Testing second-order perturbation theory for a cosine potential between two walls

(a) A particle on 0 < θ < π, with ψ = 0 at both ends, has H = −d²/dθ² + V with V = 6 cos θ + (1/2) cos 3θ (ħ²/2m = 1). E₀ is its lowest energy. Let C be the energy through second order in P = V. First order is too high and the second-order term is negative, which suggests E₀ ≥ C. Prove or refute this.
(b) As in (a), with V = 6 cos θ + 6 cos 3θ.

Bounds are rounded outwards (lower ones down, upper ones up). Gaps and percentages come from the rounded numbers as printed.

(a) Writing ψ = f(θ) sin θ turns H into −∇² + V on f, where ∇²f = f″ + 2f′ cot θ, with weight sin²θ, and V gains the constant 1. With c = cos θ ∈ [−1, 1] and the constant 1 included, V = 2c³ + 9c/2 + 1.

Without P = 2c³ + 9c/2 the state is φ = 1, at energy 1. Averaging over the normalized measure, ⟨cⁿ⁺²⟩/⟨cⁿ⟩ = (n + 1)/(n + 4) and odd moments vanish, so ⟨c²⟩ = 1/4, ⟨c⁴⟩ = 1/8 and ⟨c⁶⟩ = 5/64. Then the first order is ⟨2c³ + 9c/2⟩ = 0. The correction gφ solves −∇²g = −2c³ − 9c/2, and matching powers gives g = −2c³/15 − 53c/30. The second order is
  ⟨gP⟩ = ⟨−4c⁶/15 − 62c⁴/15 − 159c²/20⟩ = −1/48 − 31/60 − 159/80 = −101/40
so C = 1 − 101/40 = −61/40 = −1.525.

For real W(θ), integrating ‖f′ + Wf‖² by parts gives H = A†A + U, with A = d/dθ + W and U = V + div W − W², where div W = W′ + 2W cot θ. As A†A ≥ 0, E₀ ≥ inf U, and a number lies under U if the difference can be written with no negative term. With W = a sin θ, U = 2c³ + a²c² + (3a + 9/2)c + 1 − a², and inf U is largest near a = −1.46. For W = −(23/16) sin θ,
  div W = −69c/16 and W² = 529/256 − 529c²/256
  U = 2c³ + 529c²/256 + 3c/16 − 273/256
  U + 19/16 = 2c³ + 529c²/256 + 3c/16 + 31/256 = (c + 1)[2c² + (17c/256 + 31/256)] ≥ 0
so E₀ ≥ −19/16 > −1.188. That exceeds C, so the claim is true here.

Upper bound. The mean energy of any trial state is at least E₀. Take f = 1 − c, so that f′ = sin θ. Averaging over the normalized measure, ⟨cⁿ⁺²⟩/⟨cⁿ⟩ = (n + 1)/(n + 4) and odd moments vanish, so ⟨c²⟩ = 1/4 and ⟨c⁴⟩ = 1/8. Then
  norm = ⟨c² − 2c + 1⟩ = 1/4 + 1 = 5/4
  kinetic = ⟨−c² + 1⟩ = −1/4 + 1 = 3/4
  potential = ⟨2c⁵ − 4c⁴ + 13c³/2 − 8c² + 5c/2 + 1⟩ = −1/2 − 2 + 1 = −3/2
and E₀ ≤ (3/4 − 3/2)/(5/4) = −3/5 = −0.6.

A more flexible state does better. Take f = 1 − 5c/3 + c², so that f′ = (5/3 − 2c) sin θ. With ⟨c⁶⟩ = 5/64 as well,
  norm = ⟨c⁴ − 10c³/3 + 43c²/9 − 10c/3 + 1⟩ = 1/8 + 43/36 + 1 = 167/72
  kinetic = ⟨−4c⁴ + 20c³/3 + 11c²/9 − 20c/3 + 25/9⟩ = −1/2 + 11/36 + 25/9 = 31/12
  potential = ⟨2c⁷ − 20c⁶/3 + 253c⁵/18 − 62c⁴/3 + 121c³/6 − 92c²/9 + 7c/6 + 1⟩ = −25/48 − 31/12 − 23/9 + 1 = −671/144
and E₀ ≤ (31/12 − 671/144)/(167/72) = −299/334 < −0.895.

So −1.188 ≤ E₀ ≤ −0.895, a gap of 5.3% of the zero-point energy (5.57). Numerically (uncertified) E₀ ≈ −0.9314. On the same scale the lower bound misses it by 4.6%, and the upper bounds −0.600 and −0.895 by 5.9% and 0.65%. C = −1.525 lies below the numerical E₀ by 11% of that scale.

(b) With c = cos θ ∈ [−1, 1] and the constant 1 included, V = 24c³ − 12c + 1.

Without P = 24c³ − 12c the state is φ = 1, at energy 1. Averaging over the normalized measure, ⟨cⁿ⁺²⟩/⟨cⁿ⟩ = (n + 1)/(n + 4) and odd moments vanish, so ⟨c²⟩ = 1/4, ⟨c⁴⟩ = 1/8 and ⟨c⁶⟩ = 5/64. Then the first order is ⟨24c³ − 12c⟩ = 0. The correction gφ solves −∇²g = 12c − 24c³, and matching powers gives g = 4c/5 − 8c³/5. The second order is
  ⟨gP⟩ = ⟨−192c⁶/5 + 192c⁴/5 − 48c²/5⟩ = −3 + 24/5 − 12/5 = −3/5
so C = 1 − 3/5 = 2/5 = 0.4.

Take f = 1 + 2c/3 + c²/3 − 5c³/3, so that f′ = (5c² − 2c/3 − 2/3) sin θ. Averaging over the normalized measure, ⟨cⁿ⁺²⟩/⟨cⁿ⟩ = (n + 1)/(n + 4) and odd moments vanish, so ⟨c²⟩ = 1/4, ⟨c⁴⟩ = 1/8, ⟨c⁶⟩ = 5/64 and ⟨c⁸⟩ = 7/128. Then
  norm = ⟨25c⁶/9 − 10c⁵/9 − 19c⁴/9 − 26c³/9 + 10c²/9 + 4c/3 + 1⟩ = 125/576 − 19/72 + 5/18 + 1 = 709/576
  kinetic = ⟨−25c⁶ + 20c⁵/3 + 281c⁴/9 − 68c³/9 − 20c²/3 + 8c/9 + 4/9⟩ = −125/64 + 281/72 − 5/3 + 4/9 = 419/576
  potential = ⟨200c⁹/3 − 80c⁸/3 − 84c⁷ − 479c⁶/9 + 458c⁵/9 + 581c⁴/9 + 70c³/9 − 134c²/9 − 32c/3 + 1⟩ = −35/24 − 2395/576 + 581/72 − 67/18 + 1 = −155/576
and E₀ ≤ (419/576 − 155/576)/(709/576) = 264/709 < 0.373. That is less than C, so the claim is false.

A valid lower bound. With W = (bc² + ac) sin θ, U = b²c⁶ + 2abc⁵ + (a² − b²)c⁴ + (−2ab + 5b + 24)c³ + (4a − a²)c² − (2b + 12)c + 1 − a, and inf U is largest near a = 1.00 and b = −4.29. For W = (c − 4c²) sin θ,
  div W = −20c³ + 4c² + 8c − 1 and W² = −16c⁶ + 8c⁵ + 15c⁴ − 8c³ + c²
  U = 16c⁶ − 8c⁵ − 15c⁴ + 12c³ + 3c² − 4c
  U + 5/6 = (c − 3/8)²[16(c² + c/8 − 1/2)² + (3/2)(c + 11/12)² + 1477/5088] + (213/13568)(c + 11/6)² ≥ 0
so E₀ ≥ −5/6 > −0.834.

So −0.834 ≤ E₀ ≤ 0.373, a gap of 9.8% of the zero-point energy (12.3). Numerically (uncertified) E₀ ≈ 0.3107. On the same scale the lower bound misses it by 9.3%, and the upper by 0.51%. C = 0.4 lies above the numerical E₀ by 0.73% of that scale.